The order of the low levels of HeH₃³⁺ (pair of crossed bonds 3R/2 apart, R = 1.5 bohr)

Two electrons move in the continuum around fixed nuclei: the bonds He–H(1) and H(2)–H(3) have length R and are perpendicular to each other and to the line between their midpoints, which are 3R/2 apart, where R = 1.5. In atomic units Ĥ = h₁ + h₂ + 1/r₁₂, with h = −∇²/2 − 2/r_He − 1/r_H(1) − 1/r_H(2) − 1/r_H(3). Energies omit the nuclear repulsion, 1/1.5 + 2/1.5 + 2·1/2.4875 + 2·2/2.4875 ≈ 4.412. The point group is Cs, with He at (−0.96, 0.50, 0), H(1) at (−0.80, −0.99, 0), H(2) at (1.36, 0, 0.75) and H(3) at (1.36, 0, −0.75). Levels are numbered 1¹A′, 2¹A′, … in each sector. How much of their order can be proved?

Bounds are rounded outwards (lower ones down, upper ones up). Gaps come from the printed numbers.

The states of h below −0.58 are counted by the eigenvalues above 1 of its Birman–Schwinger kernel. Expanding that in 2024 Sturmians, with a bound on the rest, shows that eigenvalue number 30 is at most 0.968, so there are only 29: 19×a′ + 10×a″. Gaussian orbitals |i⟩ approximate those, and 4×a′ + 2×a″ more allow for correlation. Bounds on their residuals prove h ≥ Σ eᵢ|i⟩⟨i| − 0.58(1 − P), where P projects on all 35. These are the main ones used below, with their radius about the centre of charge, their mean inverse distance from each kind of centre (which shows where they sit) and their e:

orbital | √⟨r²⟩ | ⟨1/r_He⟩ | ⟨1/r_H(1)⟩ | ⟨1/r_H(2)⟩ | e
1a′ | 1.28 | 1.91 | 0.75 | 0.43 | −3.528
2a′ | 1.64 | 0.62 | 0.51 | 0.94 | −2.502
3a′ | 1.74 | 0.71 | 1.16 | 0.47 | −2.138
1a″ | 1.93 | 0.53 | 0.49 | 0.65 | −1.870
4a′ | 2.3 | 0.62 | 0.50 | 0.52 | −1.529
5a′ | 2.6 | 0.59 | 0.42 | 0.41 | −1.450
2a″ | 2.3 | 0.53 | 0.46 | 0.59 | −1.430

Without repulsion a configuration has its bare energy, the sum of its e. A state with an electron outside P is only known to lie above −3.528 − 0.58 = −4.108, a ceiling on every bound from these orbitals. Bazley's projection restores part of the repulsion: by Cauchy–Schwarz, 1/r₁₂ is at least the operator that is (Q r₁₂ Q)⁻¹ on a set Q of configurations and 0 elsewhere, so that replacement lowers every level. Here Q holds all 1225 products, and the true Ĥ in the same space gives upper bounds (39 s). Each gap is relative to the level's distance below the one-electron ion at −3.525.

level | leading configuration (uncertified) | its bare energy | lower | upper | gap
1¹A′ | (1a′)² 87% | −3.528 − 3.528 = −7.056 | −6.089 | −6.020 | 2.8%
1³A′ | 1a′ 2a′ 98% | −3.528 − 2.502 = −6.030 | −5.579 | −5.567 | 0.59%
2¹A′ | 1a′ 2a′ 80% | −3.528 − 2.502 = −6.030 | −5.477 | −5.436 | 2.1%
2³A′ | 1a′ 3a′ 97% | −3.528 − 2.138 = −5.666 | −5.131 | −5.109 | 1.4%
3¹A′ | 1a′ 3a′ 83% | −3.528 − 2.138 = −5.666 | −5.010 | −4.947 | 4.4%
1³A″ | 1a′ 1a″ 95% | −3.528 − 1.870 = −5.398 | −4.944 | −4.930 | 1.0%
1¹A″ | 1a′ 1a″ 90% | −3.528 − 1.870 = −5.398 | −4.916 | −4.896 | 1.5%
3³A′ | 1a′ 4a′ 86% | −3.528 − 1.529 = −5.057 | −4.588 | −4.568 | 1.9%
4³A′ | 1a′ 5a′ 91% | −3.528 − 1.450 = −4.978 | −4.561 | −4.548 | 1.3%
4¹A′ | 1a′ 5a′ 63% | −3.528 − 1.450 = −4.978 | −4.535 | −4.506 | 3.0%
5¹A′ | 1a′ 4a′ 61% | −3.528 − 1.529 = −5.057 | −4.529 | −4.493 | 3.7%
2³A″ | 1a′ 2a″ 92% | −3.528 − 1.430 = −4.958 | −4.512 | −4.489 | 2.4%

The same calculation puts every other level at −4.477 or above, so exactly 6·1 + 6·3 = 24 states lie lower, counting each level's spin and spatial degeneracy. The proved order is 1¹A′ < 1³A′ < 2¹A′ < 2³A′ < 3¹A′ < 1³A″ < 1¹A″ < 3³A′ < 4³A′ < {4¹A′, 5¹A′, 2³A″}, with overlapping enclosures in braces. Repulsion puts 4³A′ below 5¹A′, although 1a′ 5a′ starts 0.079 above 1a′ 4a′.

Separate Temple–Lehmann bounds with correlated Gaussians narrow 1¹A′ to [−6.028270, −6.028147], 1³A′ to [−5.568246, −5.568125], 2¹A′ to [−5.4442, −5.4416], 3¹A′ to [−4.9650, −4.9584] and 1³A″ to [−4.932839, −4.932446].

Where one configuration makes up at least half of both a triplet and a singlet of the same symmetry, the best of these enclosures test Hund's rule. The means are those of the pure configuration in each spin:

configuration | levels | ⟨r₁₂⟩ | ⟨1/r₁₂⟩ | singlet − triplet | lower level
1a′ 2a′ | 1³A′, 2¹A′ | 2.36, 2.16 | 0.477, 0.626 | [0.123925, 0.126646] | triplet
1a′ 3a′ | 2³A′, 3¹A′ | 2.02, 1.75 | 0.574, 0.763 | [0.1440, 0.1726] | triplet
1a′ 1a″ | 1³A″, 1¹A″ | 2.33, 2.19 | 0.496, 0.572 | [0.016446, 0.036839] | triplet
1a′ 4a′ | 3³A′, 5¹A′ | 2.35, 2.21 | 0.528, 0.650 | [0.039, 0.095] | triplet
1a′ 5a′ | 4³A′, 4¹A′ | 2.54, 2.49 | 0.457, 0.547 | [0.013, 0.055] | triplet